Building the Kantorovich potential of three electrons on 8 sites of a face-centred cubic lattice

A finite lattice model has three electrons, at most one per site. With coordinates in units of 1/√2, the sites are A (0,0,0), B (1,1,0), C (1,2,1), D (3,2,1), E (2,2,2), F (1,3,2), G (1,2,3), H (2,2,4). The Coulomb pair energy 100/r is rounded to w = 100, 71, 58, 50, 45, 41, 38, 33, 29 at squared distances r² = 1, 2, 3, 4, 5, 6, 7, 9, 12. The mean occupations are ρ = A 0.1, B 0.2, C 0.3, D 0.7, E 0.45, F 0.35, G 0.6, H 0.3. A plan is a mixture of configurations (lists of occupied sites) with these means, and V is the least mean repulsion of any plan. No quantum state with these occupations has less.

The pair energies are
    B   C  D   E   F   G   H
A 100  58 38  41  38  38  29
B     100 58  58  50  45  33
C         71 100 100  71  45
D            100  58  50  45
E                100 100  71
F                    100  58
G                        100

Given any potential u on the sites, call a configuration's repulsion minus its sum of u its net energy. If c is the lowest of the 56 net energies, averaging gives V ≥ c + Σ u_i ρ_i. Start from the Fermi–Amaldi potential, 2/3 of Σ_{j≠i} w_ij ρ_j, rounded: u = A 85, B 107, C 141, D 97, E 155, F 138, G 119, H 111. The lowest is BFH, with c = 141 − 107 − 138 − 111 = −215, so V ≥ −215 + 362.85 = 147.85.

If every lowest configuration has at most k electrons in a set S, but ρ(S) > k, raising u on S by δ gains δ(ρ(S) − k), until a fuller configuration ties. Each step scans many sets for an S with a large gain. It lists the configurations that are lowest, then one that ties with them soonest and its present net energy.
1. S = DG has ρ = 1.3 but gets none from BFH. ADG has 2 there, at 126 − 85 − 97 − 119 = −175, so δ = 40/2 = 20. Now u = (85, 107, 141, 117, 155, 138, 139, 111), c = −215, V ≥ 173.85.
2. S = CEFG has ρ = 1.7 but gets 1 from ADG, BFH. CDG has 2 there, at 192 − 141 − 117 − 139 = −205, so δ = 10. Now u = (85, 107, 151, 117, 165, 148, 149, 111), c = −225, V ≥ 180.85.
3. S = DE has ρ = 1.15 but gets at most 1 from ADG, BFH, CDG. ADE has 2 there, at 179 − 85 − 117 − 165 = −188, so δ = 37. Now u = (85, 107, 151, 154, 202, 148, 149, 111), c = −262, V ≥ 186.4.
4. S = EFGH has ρ = 1.7 but gets 1 from ADE, ADG, CDG. BEH has 2 there, at 162 − 107 − 202 − 111 = −258, so δ = 4. Now u = (85, 107, 151, 154, 206, 152, 153, 115), c = −266, V ≥ 189.2.
5. S = FGH has ρ = 1.25 but gets at most 1 from ADE, ADG, BEH, CDG. DFH has 2 there, at 161 − 154 − 152 − 115 = −260, so δ = 6. Now u = (85, 107, 151, 154, 206, 158, 159, 121), c = −272, V ≥ 190.7.
6. S = BDEFG has ρ = 2.3 but gets 2 from ADG, BEH, CDG, DFH. BEG has 3 there, at 203 − 107 − 206 − 159 = −269, so δ = 3. Now u = (85, 110, 151, 157, 209, 161, 162, 121), c = −278, V ≥ 191.6.
7. S = CEF has ρ = 1.1 but gets at most 1 from ADG, BEG, BEH, CDG, DEG, DFH. AEF has 2 there, at 179 − 85 − 209 − 161 = −276, so δ = 2. Now u = (85, 110, 153, 157, 211, 163, 162, 121), c = −280, V ≥ 191.8.

The lowest configurations can now be mixed into ρ, and such a plan attains the bound:
probability | configuration | repulsion | sum of u
0.3 | CDG | 71 + 71 + 50 = 192 | 472
0.25 | DFH | 58 + 45 + 58 = 161 | 441
0.15 | BEG | 58 + 45 + 100 = 203 | 483
0.15 | DEG | 100 + 50 + 100 = 250 | 530
0.1 | AEF | 41 + 38 + 100 = 179 | 459
0.05 | BEH | 58 + 33 + 71 = 162 | 442
Hence V = 0.3·192 + 0.25·161 + 0.15·203 + 0.15·250 + 0.1·179 + 0.05·162 = 191.8, which is 80.47 below the mean field, Σ_{i<j} w_ij ρ_i ρ_j = 272.27. Relative to that 80.47, the gap was 55% initially, 14% after step 2, 3.2% after step 4 and 0.25% after step 6.